Bottom of the lowest band, from local energies, in a one-dimensional lattice without a centre of inversion

A particle in the infinite continuum has H = −∇² + V, where

V = 3 C₁ − 2 C₂ + 2 C₃
C₁ = sin x
C₂ = sin 2x
C₃ = cos 3x

Here x is the position times the lattice's wave number b, and energies are in units of ħ²b²/2m. Bound the least energy E₀, which is measured from V's mean.

Bounds are rounded outwards (lower ones down, upper ones up). Percentages come from the printed numbers.

Term by term V ≥ −(3×1 + 2×1 + 2×1) = −7, and subdividing the cell proves V ≥ v = −3.33. To improve on E₀ ≥ −3.33, write H = (∇ + ∇S)†·(∇ + ∇S) + ε, with S real and periodic. Here ε = V + ∇²S − |∇S|² is the local energy of exp(−S). The first term is nonnegative and annihilates exp(−S), so min ε ≤ E₀ ≤ max ε (Barta).

Build S from C₁, C₂ and C₃. Each symmetrized wave C below has −∇²C = tC, so its coefficient in ∇Cᵢ·∇Cⱼ is that in CᵢCⱼ times (tᵢ + tⱼ − t)/2.

wave | t | size at most
C₁ | 1 | 1
C₂ | 4 | 1
C₃ | 9 | 1
C₄ = cos x | 1 | 1
C₅ = cos 2x | 4 | 1
C₆ = cos 4x | 16 | 1
C₇ = sin 4x | 16 | 1
C₈ = sin 5x | 25 | 1
C₉ = cos 6x | 36 | 1

C₁² = 1/2 − (1/2) C₅, so |∇C₁|² = 1/2 + (1/2) C₅
C₁C₂ = (1/2) C₄ − (1/2) C₃, so ∇C₁·∇C₂ = C₄ + C₃
C₁C₃ = −(1/2) C₂ + (1/2) C₇, so ∇C₁·∇C₃ = −(3/2) C₂ − (3/2) C₇
C₂² = 1/2 − (1/2) C₆, so |∇C₂|² = 2 + 2 C₆
C₂C₃ = −(1/2) C₁ + (1/2) C₈, so ∇C₂·∇C₃ = −3 C₁ − 3 C₈
C₃² = 1/2 + (1/2) C₉, so |∇C₃|² = 9/2 − (9/2) C₉

For S = s₁C₁ + s₂C₂ + s₃C₃, ε has mean −0.5 s₁² − 2 s₂² − 4.5 s₃², and its terms include C₁ times 3 − s₁ + 6 s₂s₃, C₂ times −2 − 4 s₂ + 3 s₁s₃ and C₃ times 2 − 9 s₃ − 2 s₁s₂.

The coefficients 3, −0.5 and 2/9 would make ∇²S cancel V. Tuned for a term-by-term estimate, S = −0.5 C₂ + 0.22 C₃ gives
ε = −0.7178 + 2.34 C₁ + 0.02 C₃ − 0.5 C₆ − 0.66 C₈ + 0.2178 C₉.
The waves add up to at most 3.738 in size, so E₀ ≥ −4.46, which is no better than v.

Tuned for the true minimum, S = 0.77 C₁ − 0.26 C₂ + 0.16 C₃ gives
ε = −0.54685 + 1.9804 C₁ − 0.5904 C₂ + 0.9604 C₃ + 0.4004 C₄ − 0.29645 C₅ − 0.1352 C₆ + 0.3696 C₇ − 0.2496 C₈ + 0.1152 C₉.
At x = 3π/2, ε ≈ −2.23, and subdivision proves −2.25 ≤ ε ≤ 3.4 everywhere.

Since min ε is concave in S, it can be maximized numerically, and then proved by subdivision. The listed waves join S in order of their terms' sizes in the last ε above. The shortfall is measured from the upper end of −2.02976 ≤ E₀ ≤ −2.02975, which Ritz's method and a Schur complement give in 53 fully symmetric functions (the ground state is positive, so it has that symmetry).

waves in S | rounded coefficients of C₁, C₂, C₃ | E₀ ≥ | relative shortfall | time
C₁, C₂ and C₃ | 0.77, −0.25, 0.16 | −2.25 | 11% | 16 ms
+ C₄, C₇ | 0.90, −0.23, 0.17 | −2.15 | 5.9% | 20 ms
+ C₅, C₆, C₈, C₉ | 1.4, −0.05, 0.14 | −2.049 | 0.95% | 38 ms
+ 9 more from the previous row's ε | 1.5, −0.09, 0.18 | −2.0369 | 0.35% | 70 ms

Second-order perturbation theory gives −3²×(1/2)/1 − 2²×(1/2)/4 − 2²×(1/2)/9 ≈ −5.222, which is provably too low, by about 157% of |E₀|.

Scale V by λ, and compare the first row's bound and relative shortfall with those of the Schur complement on the 7 functions of least t, which lowers λV among the rest to a floor proved afresh for each λ. Barta's bounds use the unrounded coefficients.

λ | E₀ at most | floor of λV | rounded coefficients in S | Barta | Schur
0.25 | −0.261106 | −0.832 | 0.38, −0.11, 0.053 | −0.378 (45%) | −0.261140 (0.013%)
1 | −2.02975 | −3.33 | 0.77, −0.25, 0.16 | −2.25 (11%) | −2.0333 (0.17%)
4 | −10.20 | −13.4 | 1.5, −0.53, 0.44 | −10.60 (3.9%) | −10.40 (2.0%)
16 | −44.9 | −53.3 | 2.7, −1.1, 1.1 | −46.7 (4.0%) | −58.6 (31%)

Barta's bound is the higher only at λ = 16.